Choosing moments to bound the energy of a nine-site piece of the triangular lattice in the Hubbard model

The sites, with one orbital each, lie on a triangular grid:

 1   2   3   4   5   6
   7       8       9

The 11 nearest-neighbour bonds are 1–2–3–4–5–6, 1–7, 2–7, 3–8, 4–8, 5–9 and 6–9. The Hamiltonian is H = −t Σ hᵢⱼ + U Σ nᵢ↑nᵢ↓, where hᵢⱼ = Σσ (c†ᵢσ cⱼσ + h.c.) hops along a bond. Here t = −1 and U = 4, so energies are in units of |t|.

E₀ is the lowest energy of this finite lattice model with nine electrons. Which of nine families of constraints raise a lower bound on it most cheaply?

Bounds are rounded outwards (lower ones down, upper ones up), and in the table of candidates, shares between 1.5% and 2% are rounded down. Unless stated otherwise, gaps and percentages come from the printed numbers.

The one-electron levels are −1.861, −1.562, −1 (twice), −0.618, −0.254, 1.618, 2.115 and 2.562, so nine free electrons leave an open shell, with one in the orbital at −0.618, at a total of −11.46. With the interaction, the best determinant found gives E₀ ≤ −4.0070, and a Lanczos vector of spin 1/2 over 15,876 determinants gives E₀ ≤ −5.2046. Their difference, 1.1976, serves as the correlation energy.

A ground state chosen with total Sᶻ = ½ makes the matrix ⟨A†B⟩ positive semidefinite for A, B in any list of operators, and has ⟨A†(Σnᵢ − 9)⟩ = ⟨A†(Sᶻ − ½)⟩ = 0, so the least ⟨H⟩ under these conditions is a lower bound. The first list has 1, cᵢσ, nᵢ, nᵢ↑nᵢ↓, cᵢ↑cᵢ↓, the spins Sᵢ and their adjoints. Averaging over the eight permutations of the sites that preserve H leaves 169 unknown moments, and the bound is −11.1476. No state has the optimal moments found. They make site 3 empty, single and double with probabilities p₀ = 0.000, p₁ = 1.000 and p₂ = 0.000, for which Cauchy–Schwarz limits √(⟨h₂₃⟩² + ⟨h₃₄⟩² + ⟨h₃₈⟩²) to √(8p₁)(√p₀ + √p₂) = 0.00, yet they have √(1.349² + 0.431² + 1.135²) = 1.81.

At site 2 the equations of motion are
  [c₂↑, H] = c₁↑ + c₃↑ + c₇↑ + 4n₂↓c₂↑,
  [n₂↓c₂↑, H] = 4n₂↓c₂↑ + (n₂↓c₁↑ − S⁻₂c₁↓ + c†₁↓c₂↑c₂↓) + (n₂↓c₃↑ − S⁻₂c₃↓ + c†₃↓c₂↑c₂↓) + (n₂↓c₇↑ − S⁻₂c₇↓ + c†₇↓c₂↑c₂↓).
They suggest some of these nine candidates, each taken together with adjoints, spin-rotated images and i ↔ j:
- Hubbard operators: nᵢ↓cᵢ↑ on the 9 sites
- bond hops: c†ᵢσ cⱼσ′ on the 11 bonds
- bond pairs: cᵢσ cⱼσ′ on the 11 bonds
- spin-dressed electrons: Sᶻᵢcⱼ↑ + S⁻ᵢcⱼ↓ on the 11 bonds
- charge-dressed electrons: nᵢcⱼ↑ on the 11 bonds
- exchange operators: Sᵢ·Sⱼ on the 11 bonds
- distant spin dressings: Sᶻᵢcₖ↑ + S⁻ᵢcₖ↓ on the 8 pairs i, k two bonds apart
- two-site density matrices: ρ ⪰ 0 on the 11 bonds
- stationarity conditions: ⟨[H, A†B]⟩ = 0, true of any eigenstate, for A and B of the form cᵢ↑ or nᵢ↓cᵢ↑

Each round tries every candidate left. The table gives the share of the remaining gap that it closes, and in brackets the moments that it adds. Of those that close at least 2% and a third of the round's largest share, the best per added moment is kept. A row ends when its family is kept. We stop after six rounds. Figures for sets whose bounds aren't printed use unrounded values.

candidate | round 1 | round 2 | round 3 | round 4 | round 5 | round 6
Hubbard operators | 77% (70) | 64% (44)
bond hops | 85% (357) | 74% (341) | 40% (341) | 11% (296) | 5% (260) | 3% (234)
bond pairs | 60% (152) | 42% (136) | 13% (136) | 0.3% (117) | <0.1% (117) | <0.1% (103)
spin-dressed electrons | <0.1% (243) | 24% (217) | 69% (297)
charge-dressed electrons | 60% (230) | 25% (204) | 16% (278) | 24% (428) | 18% (534)
exchange operators | 0% (92) | 5% (92) | 0.4% (92) | 0.5% (84) | 0.1% (68) | <0.1% (68)
distant spin dressings | <0.1% (158) | 10% (158) | 11% (204) | 29% (368)
two-site density matrices | 49% (26)
stationarity conditions | 0% (80) | 0.2% (74) | 1% (61) | 2% (61) | 1.6% (61) | 1% (57)

round | added | moments | largest block | seconds for the kept set | E₀ ≥ | gap/correlation energy
1 | two-site density matrices | 195 | 11 | 0.09 | −8.2341 | 253%
2 | Hubbard operators | 239 | 11 | 0.1 | −6.2934 | 91%
3 | spin-dressed electrons | 536 | 16 | 0.3 | −5.5428 | 28%
4 | distant spin dressings | 904 | 22 | 0.7 | −5.4452 | 20%
5 | charge-dressed electrons | 1438 | 30 | 3.1 | −5.4008 | 16%
6 | bond hops | 1672 | 30 | 4.5 | −5.3943 | 16%

The spin-dressed electrons work together with the two-site density matrices: they raise the bound by under 0.001 in round 1, but by 0.724 in round 2. Once the Hubbard operators are in, the gain from bond hops falls from 2.244 to 0.434. Leaving one family out of the final set multiplies its gap by 1.02 (two-site density matrices), 2.4 (Hubbard operators), 2.8 (spin-dressed electrons), 1.27 (distant spin dressings), 1.20 (charge-dressed electrons) and 1.03 (bond hops).

Here are some uncertified moments of the optima found, beside the symmetry-averaged trial state's. Some spin correlations are left out.

moment | round 1 | round 2 | round 6 | trial state
⟨n₁⟩ | 0.999 | 1.004 | 1.031 | 1.048
⟨n₂⟩ | 1.000 | 1.001 | 0.967 | 0.950
⟨n₃⟩ | 0.998 | 0.996 | 0.969 | 0.956
⟨n₈⟩ | 1.007 | 0.990 | 1.002 | 0.998
⟨n₁↑n₁↓⟩ | 0.068 | 0.078 | 0.105 | 0.120
⟨n₂↑n₂↓⟩ | 0.070 | 0.101 | 0.091 | 0.084
⟨n₃↑n₃↓⟩ | 0.068 | 0.107 | 0.102 | 0.102
⟨n₈↑n₈↓⟩ | 0.070 | 0.064 | 0.086 | 0.081
⟨h₁₂⟩ | −0.826 | −0.720 | −0.556 | −0.446
⟨h₁₇⟩ | −1.044 | −0.999 | −1.180 | −1.374
⟨h₂₃⟩ | −1.341 | −1.098 | −1.131 | −1.223
⟨h₃₄⟩ | −0.612 | −0.669 | −0.516 | −0.478
⟨h₃₈⟩ | −1.013 | −0.860 | −0.804 | −0.744
⟨S₁·S₂⟩ | – | – | −0.083 | −0.013
⟨S₁·S₇⟩ | – | – | −0.484 | −0.565
⟨S₂·S₃⟩ | – | – | −0.357 | −0.419
⟨S₃·S₄⟩ | – | – | −0.043 | −0.035

The mean occupations per one-electron orbital, each rounded on its own, are:

level | round 1 | round 2 | round 6 | trial state
−1.861 | 1.985 | 1.885 | 1.783 | 1.764
−1.562 | 1.971 | 1.850 | 1.769 | 1.751
−1.000 | 1.522 | 1.504 | 1.621 | 1.734
−0.618 | 1.521 | 1.132 | 1.105 | 1.000
−0.254 | 0.407 | 0.709 | 0.523 | 0.386
1.618 | 0.030 | 0.189 | 0.246 | 0.283
2.115 | 0.024 | 0.140 | 0.185 | 0.196
2.562 | 0.019 | 0.086 | 0.147 | 0.151

With the multipliers checked in interval arithmetic, the families kept give −5.3943 ≤ E₀ ≤ −5.2046. For other values of U, here is the bracket with the first list and Hubbard operators, and the share of it that one more family closes.

U | −8 | −2 | 1 | 2 | 8 | 16
E₀ ≤ | −36.980 | −16.563 | −9.400 | −7.673 | −2.924 | −1.511
E₀ ≥ | −38.646 | −17.226 | −9.661 | −8.419 | −4.351 | −2.430
bond hops | 18% | 46% | 62% | 57% | 38% | 34%
bond pairs | 0% | 0% | 2% | 14% | 19% | 17%
spin-dressed electrons | 22% | 35% | 81% | 80% | 76% | 81%
charge-dressed electrons | 38% | 52% | 49% | 32% | 16% | 10%
exchange operators | 0% | 0% | 0% | 0% | 0% | 0%
distant spin dressings | 5% | 8% | 22% | 12% | 6% | 3%
two-site density matrices | 34% | 19% | 21% | 24% | 20% | 18%
stationarity conditions | 1% | 1% | 0.5% | 0.2% | 1% | 0.1%